Checking a proposed bound for the Majorana–Hubbard model on a graph of six sites and eleven bonds

The γᵢ are Hermitian, with γᵢγⱼ + γⱼγᵢ = 2δᵢⱼ, and act on 8 states, of both fermion parities. A string is a Hermitian product such as iγ₁γ₂, and squares to 1. A bound on the lowest eigenvalue E₀ is claimed by adding the numbered lines. Is the proof sound, and is the claim true?
  (a) H = 2iγ₁γ₂ − iγ₁γ₃ + 3iγ₁γ₄ + 3iγ₂γ₄ − iγ₂γ₅ + 2iγ₃γ₄ − iγ₃γ₅ + 2iγ₃γ₆ + 2iγ₄γ₅ − iγ₄γ₆ + 2iγ₅γ₆ − γ₁γ₂γ₃γ₅
    (1) 2iγ₁γ₂ − iγ₁γ₃ ≥ −√5, as these anticommute
    (2) 3iγ₁γ₄ + 3iγ₂γ₄ + 2iγ₃γ₄ − γ₁γ₂γ₃γ₅ + 2iγ₄γ₅ ≥ −3√3, as these anticommute
    (3) −iγ₂γ₅ ≥ −1
    (4) −iγ₃γ₅ + 2iγ₃γ₆ − iγ₄γ₆ + 2iγ₅γ₆ ≥ −√10, as these anticommute
    Claim: E₀ ≥ −1 − 3√3 − √5 − √10
  (b) H = −iγ₁γ₂ − iγ₁γ₃ − iγ₁γ₄ − iγ₂γ₄ − iγ₂γ₅ − iγ₃γ₄ − iγ₃γ₅ − iγ₃γ₆ − iγ₄γ₅ − iγ₄γ₆ − iγ₅γ₆ + 3γ₁γ₂γ₃γ₅
    (1) −iγ₁γ₃ − iγ₂γ₅ + 3γ₁γ₂γ₃γ₅ ≥ −3, as the strings commute, and their product keeps the three terms from all being negative
    (2) −iγ₁γ₂ ≥ −1
    (3) −iγ₁γ₄ − iγ₂γ₄ − iγ₄γ₅ − iγ₄γ₆ ≥ −2, as these anticommute
    (4) −iγ₃γ₄ − iγ₃γ₅ − iγ₃γ₆ − iγ₅γ₆ ≥ −2, as these anticommute
    Claim: E₀ ≥ −8

Proved bounds are rounded outwards (lower ones down, upper ones up). Percentages come from the rounded numbers as printed.

(a) Line by line:
(1) (2iγ₁γ₂ − iγ₁γ₃)² = 5, so the minimum is −√5.
(2) (3iγ₁γ₄ + 3iγ₂γ₄ + 2iγ₃γ₄ − γ₁γ₂γ₃γ₅ + 2iγ₄γ₅)² = 27, so the minimum is −3√3.
(3) (−iγ₂γ₅)² = 1, so the minimum is −1.
(4) iγ₃γ₅ and iγ₄γ₆ commute, and leave the cross term 2(−iγ₃γ₅)(−iγ₄γ₆) = 2γ₃γ₄γ₅γ₆. The square is 10 + 2γ₃γ₄γ₅γ₆, so the minimum is −2√3, not −√10.
The left sides add up to H. With line (4) corrected, the argument proves only E₀ ≥ −√5 − 3√3 − 1 − 2√3 = −1 − 5√3 − √5 ≥ −11.8964, against the claimed −1 − 3√3 − √5 − √10 ≈ −11.5945.

For an upper bound, start from the state with iγ₁γ₂ = iγ₃γ₄ = iγ₅γ₆ = −1. With c = cos θ and s = sin θ, U = exp(iθG/2) has U†PU = cP + i·sPG if P anticommutes with G. Apply U in turn for
  G = iγ₄γ₆, c₁ = 21/29, s₁ = 20/29
  G = iγ₁γ₄, c₂ = 4/5, s₂ = −3/5
  G = iγ₂γ₄, c₃ = 4/5, s₃ = 3/5
  G = iγ₄γ₅, c₄ = 40/41, s₄ = −9/41
Only products of the fixed strings have nonzero means in the starting state, so ⟨iγ₁γ₂⟩ = −c₂c₃ = −16/25, ⟨iγ₁γ₃⟩ = −c₁s₂ = 63/145, ⟨iγ₁γ₄⟩ = −c₂s₃c₄ − s₁s₂s₄ = −3324/5945, ⟨iγ₂γ₄⟩ = s₂c₄ − s₁c₂s₃s₄ = −3048/5945, ⟨iγ₂γ₅⟩ = s₁c₂s₃c₄ + s₂s₄ = 2703/5945, ⟨iγ₃γ₄⟩ = −c₁c₂c₃c₄ = −2688/5945, ⟨iγ₃γ₅⟩ = −c₁c₂c₃s₄ = 3024/29725, ⟨iγ₃γ₆⟩ = −s₁ = −20/29, ⟨iγ₄γ₅⟩ = −s₁c₂c₃ = −64/145, ⟨iγ₄γ₆⟩ = c₁s₄ = −189/1189, ⟨iγ₅γ₆⟩ = −c₁c₄ = −840/1189, ⟨γ₁γ₂γ₃γ₅⟩ = −c₁s₄ = 189/1189. This gives ⟨H⟩ = 2·(−16/25) − 63/145 + 3·(−3324/5945) + 3·(−3048/5945) − 2703/5945 + 2·(−2688/5945) − 3024/29725 + 2·(−20/29) + 2·(−64/145) + 189/1189 + 2·(−840/1189) − 189/1189 ≤ −10.0656. That does not contradict the claim.

On any set of mutually anticommuting strings P, Σ⟨P⟩² ≤ 1, because the operator Σ⟨P⟩P has the mean Σ⟨P⟩² and squares to that same number. These inequalities can be added with weights. The weighted sets
  1 × {iγ₁γ₂, iγ₁γ₃, iγ₁γ₄}
  3 × {iγ₁γ₂, iγ₁γ₄, iγ₂γ₄}
  1 × {iγ₁γ₂, iγ₂γ₄, iγ₂γ₅}
  4 × {iγ₁γ₄, iγ₂γ₄, iγ₃γ₄, iγ₄γ₅, γ₁γ₂γ₃γ₅}
  2 × {iγ₁γ₃, iγ₃γ₄, iγ₃γ₅, iγ₃γ₆}
  2 × {iγ₁γ₄, iγ₂γ₄, iγ₃γ₄, iγ₄γ₅, iγ₄γ₆}
  2 × {iγ₂γ₅, iγ₃γ₅, iγ₄γ₅, iγ₅γ₆}
  3 × {iγ₃γ₆, iγ₄γ₆, iγ₅γ₆}
add up to 5⟨iγ₁γ₂⟩² + 3⟨iγ₁γ₃⟩² + 10⟨iγ₁γ₄⟩² + 10⟨iγ₂γ₄⟩² + 3⟨iγ₂γ₅⟩² + 8⟨iγ₃γ₄⟩² + 4⟨iγ₃γ₅⟩² + 5⟨iγ₃γ₆⟩² + 8⟨iγ₄γ₅⟩² + 5⟨iγ₄γ₆⟩² + 5⟨iγ₅γ₆⟩² + 4⟨γ₁γ₂γ₃γ₅⟩² ≤ 18. By Cauchy–Schwarz, with each squared coupling divided by its coefficient in that sum,
  ⟨H⟩² ≤ 18·(4/5 + 1/3 + 9/10 + 9/10 + 1/3 + 4/8 + 1/4 + 4/5 + 4/8 + 1/5 + 4/5 + 1/4) = 591/5,
so E₀ ≥ −10.8720. The claim is true, though its proof was not sound.

Hence −10.8720 ≤ E₀ ≤ −10.0656, a gap of 8.0% of the trial energy's depth below the spectrum's mean (at 0). Numerically (uncertified) E₀ ≈ −10.0858, so the lower bound has 97% of the slack.

(b) Line by line:
(1) (−iγ₁γ₃)(−iγ₂γ₅) = γ₁γ₂γ₃γ₅, so when the first two terms are negative the third is positive. The cheapest term to give up leaves −3.
(2) (−iγ₁γ₂)² = 1, so the minimum is −1.
(3) (−iγ₁γ₄ − iγ₂γ₄ − iγ₄γ₅ − iγ₄γ₆)² = 4, so the minimum is −2.
(4) iγ₃γ₄ and iγ₅γ₆ commute, and leave the cross term 2(−iγ₃γ₄)(−iγ₅γ₆) = −2γ₃γ₄γ₅γ₆. The square is 4 − 2γ₃γ₄γ₅γ₆, so the minimum is −√6, not −2.
The left sides add up to H. With line (4) corrected, the argument proves only E₀ ≥ −3 − 1 − 2 − √6 = −6 − √6 ≥ −8.4495, against the claimed −8.

For an upper bound, start from the state with iγ₁γ₂ = iγ₃γ₅ = iγ₄γ₆ = 1. Apply U in turn for
  G = iγ₁γ₆, c₁ = 40/41, s₁ = 9/41
  G = iγ₂γ₆, c₂ = 40/41, s₂ = 9/41
Then ⟨iγ₁γ₂⟩ = ⟨iγ₄γ₆⟩ = c₁c₂ = 1600/1681, ⟨iγ₁γ₃⟩ = ⟨iγ₂γ₅⟩ = ⟨iγ₃γ₄⟩ = ⟨iγ₃γ₆⟩ = ⟨iγ₄γ₅⟩ = ⟨iγ₅γ₆⟩ = 0, ⟨iγ₁γ₄⟩ = s₁ = 9/41, ⟨iγ₂γ₄⟩ = c₁s₂ = 360/1681, ⟨iγ₃γ₅⟩ = 1, ⟨γ₁γ₂γ₃γ₅⟩ = −c₁c₂ = −1600/1681. This gives ⟨H⟩ = −1600/1681 − 9/41 − 360/1681 − 1 − 1600/1681 + 3·(−1600/1681) ≤ −6.1927. That does not contradict the claim.

The weighted sets
  2 × {iγ₁γ₂, iγ₁γ₃, iγ₁γ₄}
  2 × {iγ₁γ₂, iγ₂γ₄, iγ₂γ₅}
  8 × {iγ₁γ₄, iγ₂γ₄, iγ₃γ₄, iγ₄γ₅, γ₁γ₂γ₃γ₅}
  2 × {iγ₁γ₃, iγ₃γ₄, iγ₃γ₅, iγ₃γ₆}
  2 × {iγ₂γ₅, iγ₃γ₅, iγ₄γ₅, iγ₅γ₆}
  3 × {iγ₃γ₆, iγ₄γ₆, iγ₅γ₆}
  2 × {iγ₃γ₆, iγ₅γ₆, γ₁γ₂γ₃γ₅}
add up to 4⟨iγ₁γ₂⟩² + 4⟨iγ₁γ₃⟩² + 10⟨iγ₁γ₄⟩² + 10⟨iγ₂γ₄⟩² + 4⟨iγ₂γ₅⟩² + 10⟨iγ₃γ₄⟩² + 4⟨iγ₃γ₅⟩² + 7⟨iγ₃γ₆⟩² + 10⟨iγ₄γ₅⟩² + 3⟨iγ₄γ₆⟩² + 7⟨iγ₅γ₆⟩² + 10⟨γ₁γ₂γ₃γ₅⟩² ≤ 21. By Cauchy–Schwarz,
  ⟨H⟩² ≤ 21·(1/4 + 1/4 + 1/10 + 1/10 + 1/4 + 1/10 + 1/4 + 1/7 + 1/10 + 1/3 + 1/7 + 9/10) = 613/10,
so E₀ ≥ −7.8295. The claim is true, though its proof was not sound.

Hence −7.8295 ≤ E₀ ≤ −6.1927, a gap of 26% of the trial energy's depth below the spectrum's mean (at 0). Numerically E₀ ≈ −6.2663, so the lower bound has 96% of the slack.